Weighted cluster bounds for the infinite-U Hubbard model on the stacked kagome lattice at n = 5/6

Spin-½ electrons move on an infinite three-dimensional lattice with sites A, B and C in each cell, and the operators c are projected so that no site is doubly occupied. Each cell's bonds, with the far end's cell offset in brackets, are of two types:
  α: A–B, A–C, B–C, B–A(1,0,0), C–A(0,1,0), B–C(1,−1,0), with t = 1
  β (between layers): A–A(0,0,1), B–B(0,0,1), C–C(0,0,1), with t = 0.25
Each site has six bonds.

  H = −Σ_bonds t T_ij,

with T_ij = Σ_σ (c†_iσ c_jσ + h.c.) and n_i = n_i↑ + n_i↓. There are n = 5/6 electrons per site, or 5/2 per cell, and e is the ground-state energy per site. How well do clusters of 2 to 10 sites bound e from below?

Bounds are rounded outwards (lower ones down, upper ones up), and a tiny safety margin can shift even round values. Unless stated otherwise, gaps and percentages come from the printed numbers.

Single bonds. Sharing each site's terms equally among its bonds writes H − μ Σ n_i, with μ = 6, as a sum of two-site operators h.
  α, 6 per cell: h = −T_12 − (n_1 + n_2). With N = 0 to 2 electrons the lowest levels are 0, −2 and −2.
  β, 3 per cell: h = −0.25 T_12 − (n_1 + n_2). The levels are 0, −1.25 and −2.
A cell has ⟨Σ n_i⟩ = 2.5, so e ≥ [6 × (−2) + 3 × (−2) + 6 × 2.5]/3 = −1.0000.

Upper bounds come from trial states. Uncorrelated sites, filled at random, have energy 0. A Fermi sea with one fixed spin direction on each site (a net spin of 0.42 per site) gives e ≤ −0.3885. Separate rods holding 16/27 of the bonds, in matrix-product states of bond dimension 120, give e ≤ −0.4918. A gap is the distance from a lower bound to −0.4918, relative to the energy 0.4918 gained over the uncorrelated sites.

Anderson's clusters. Averaging a ground state over the lattice's symmetries keeps its energy and gives equivalent terms equal means. All sites are equivalent. So if a cluster operator h has the same total coefficient, for each type of term, as one cell of H − μ Σ n_i, then 3e − 2.5μ = ⟨h⟩, which is at least the lowest level λ of h over all sectors of particle number and Sᶻ. Each bound has its own best μ, and a cluster's means refer to a mixture of the lowest states of h with the right density. The table gives the lower bound on e when each total is shared equally, and when the shares are optimized. Sites are named by position, so B100 is site B of cell (1,0,0).
row | sites | shape | bonds | largest sector | equal weights | optimized | gap | seconds
(a) | A000 B000 A001 | path | 1α 1β | 6 | −1.0078 | −0.7501 | 53% | <0.1
(b) | A000 B000 C000 A001 | triangle, one dangling site | 3α 1β | 12 | −0.8994 | −0.7501 | 53% | <0.1
(c) | A000 B000 C000 A001 B001 | triangle, 4-ring | 4α 2β | 30 | −0.8476 | −0.7415 | 51% | <0.1
(d) | A010 B010 C010 B011 C100 | triangle, two dangling sites | 4α 1β | 30 | −0.9222 | −0.7501 | 53% | <0.1
(e) | A000 B000 C000 A001 B001 C001 | two triangles, three 4-rings | 6α 3β | 90 | −0.7154 | −0.7154 | 45% | <0.1
(f) | A010 B010 C010 B011 C100 A110 | two triangles, one dangling site | 6α 1β | 90 | −0.8816 | −0.7501 | 53% | <0.1
(g) | A000 B000 C000 A001 B001 C001 A010 | two triangles, three 4-rings, one dangling site | 7α 3β | 210 | −0.7419 | −0.7029 | 43% | 0.3
(h) | B010 A011 B011 C011 B012 C101 A111 | two triangles, two dangling sites | 6α 2β | 210 | −0.9217 | −0.7262 | 48% | 0.2
(i) | A010 B010 C010 A011 B011 C011 C100 A110 | three triangles, three 4-rings | 9α 3β | 560 | −0.7312 | −0.6925 | 41% | 0.4
(j) | A010 B010 A011 B011 C011 B012 C101 A111 | two triangles, 4-ring, one dangling site | 7α 3β | 560 | −0.8467 | −0.7117 | 45% | 0.9
(k) | A010 B010 C010 A011 B011 C011 C100 C101 A110 | three triangles, four 4-rings | 10α 4β | 1680 | −0.7403 | −0.6862 | 40% | 0.9
(l) | A010 B010 A011 B011 C011 A012 B012 C101 A111 | two triangles, two 4-rings | 8α 4β | 1680 | −0.7880 | −0.7053 | 43% | 1
(m) | A010 B010 C010 A011 B011 C011 C100 C101 A110 A111 | four triangles, six 4-rings | 12α 5β | 4200 | −0.7239 | −0.6778 | 38% | 2
(n) | A011 B011 C011 B012 C100 A101 B101 C101 C102 A111 | three triangles, 4-ring, one dangling site | 10α 3β | 4200 | −0.8060 | −0.6612 | 34% | 5
With equal weights (d), (f), (g), (h), (i), (j), (k), (l), (m) and (n) each lose to some smaller cluster. Optimized, (g) with 7 sites beats every equal-weight row. At equal size, optimized (n) beats (m) despite having fewer bonds.

Number the sites as listed, from 1. Row (a) has bonds α 12, β 13. Its optimized weights, at μ = 4.5, round to
  h = −6 T_12 − 0.75 T_13 − 6.75 n_1 − 6 n_2 − 0.75 n_3.
With 0, 1, 2, … electrons the lowest levels are about 0.00, −12.41, −13.500, −13.500. The proved minimum gives e ≥ [−13.5001 + 4.5 × 2.5]/3 ≥ −0.7501.

Row (c) has bonds α 12 13 23 45, β 14 25. Its optimized weights, at μ = 4.45, round to
  h = −1.07 T_12 − 3.06(T_13 + T_23)/2 − 1.87 T_45 − 0.75(T_14 + T_25)/2 − 5.88(n_1 + n_2)/2 − 3.05 n_3 − 4.42(n_4 + n_5)/2.
The levels are about 0.00, −5.80, −9.95, −12.82, −13.349, −13.350. The proved minimum gives e ≥ [−13.3501 + 4.45 × 2.5]/3 = −0.7417. A separate certificate, not shown, has less rounded coefficients, and its own minimum over all particle numbers gives −0.7415.

Row (k) has bonds α 12 13 23 27 29 45 46 56 58 79, β 14 25 36 78. In its certificate, at μ = 3.72, h is the sum over rows of the coefficient times the average of the operators.
operators | equal share | mean at equal shares (uncertified) | optimized coefficient, rounded
T_ij on α bonds, total −6:
  T_12, T_23 | 1/5 | 0.45 | −1.09
  T_13 | 1/10 | 0.28 | −0.94
  T_27 | 1/10 | 0.46 | −0.57
  T_29 | 1/10 | 0.45 | −0.57
  T_45, T_56 | 1/5 | 0.36 | −1.15
  T_46 | 1/10 | 0.30 | −0.81
  T_58 | 1/10 | 0.20 | −0.61
  T_79 | 1/10 | 0.29 | −0.26
T_ij on β bonds, total −0.75:
  T_14, T_36 | 1/2 | 0.06 | −0.44
  T_25 | 1/4 | 0.16 | −0.21
  T_78 | 1/4 | 0.06 | −0.1
n_i, total −11.16:
  n_1, n_3 | 2/9 | 0.86 | −2.73
  n_2 | 1/9 | 0.64 | −2.11
  n_4, n_6 | 2/9 | 0.85 | −2.68
  n_5 | 1/9 | 0.79 | −1.7
  n_7 | 1/9 | 0.85 | −0.71
  n_8 | 1/9 | 0.95 | −0.54
  n_9 | 1/9 | 0.86 | −0.69
The levels are about 0.00, −3.24, −6.06, −7.99, −9.58, −10.41, −10.97, −11.359, −11.359, −11.16. The proved minimum gives e ≥ [−11.3587 + 3.72 × 2.5]/3 ≥ −0.6863. A separate certificate with less rounded coefficients gives −0.6862. Equal weights let ⟨n_8⟩ exceed ⟨n_2⟩ by 0.31, and the optimum brings both to about 0.83.

Reweighting (k) gains 0.0541, or 22% of its gap at equal weights. By the unrounded bounds of separate runs, reweighting only n_i gives 97% of that gain and only T_ij gives 93%.

The gap 0.1944 of (k) splits among the terms of H by the difference of their uncertified means:
term | coefficient per site | mean in the bound | in the best trial state | part of the gap
T_ij on α bonds | −2 | 0.330 | 0.246 | 0.168
T_ij on β bonds | −0.25 | 0.103 | 0.000 | 0.026

Result: −0.6612 ≤ e ≤ −0.4918, a gap of 34%. The lower bound comes from row (n), by a separate certificate that is not shown. The best mean-field energy found, −0.3885, is too high by 0.1033 to 0.2727.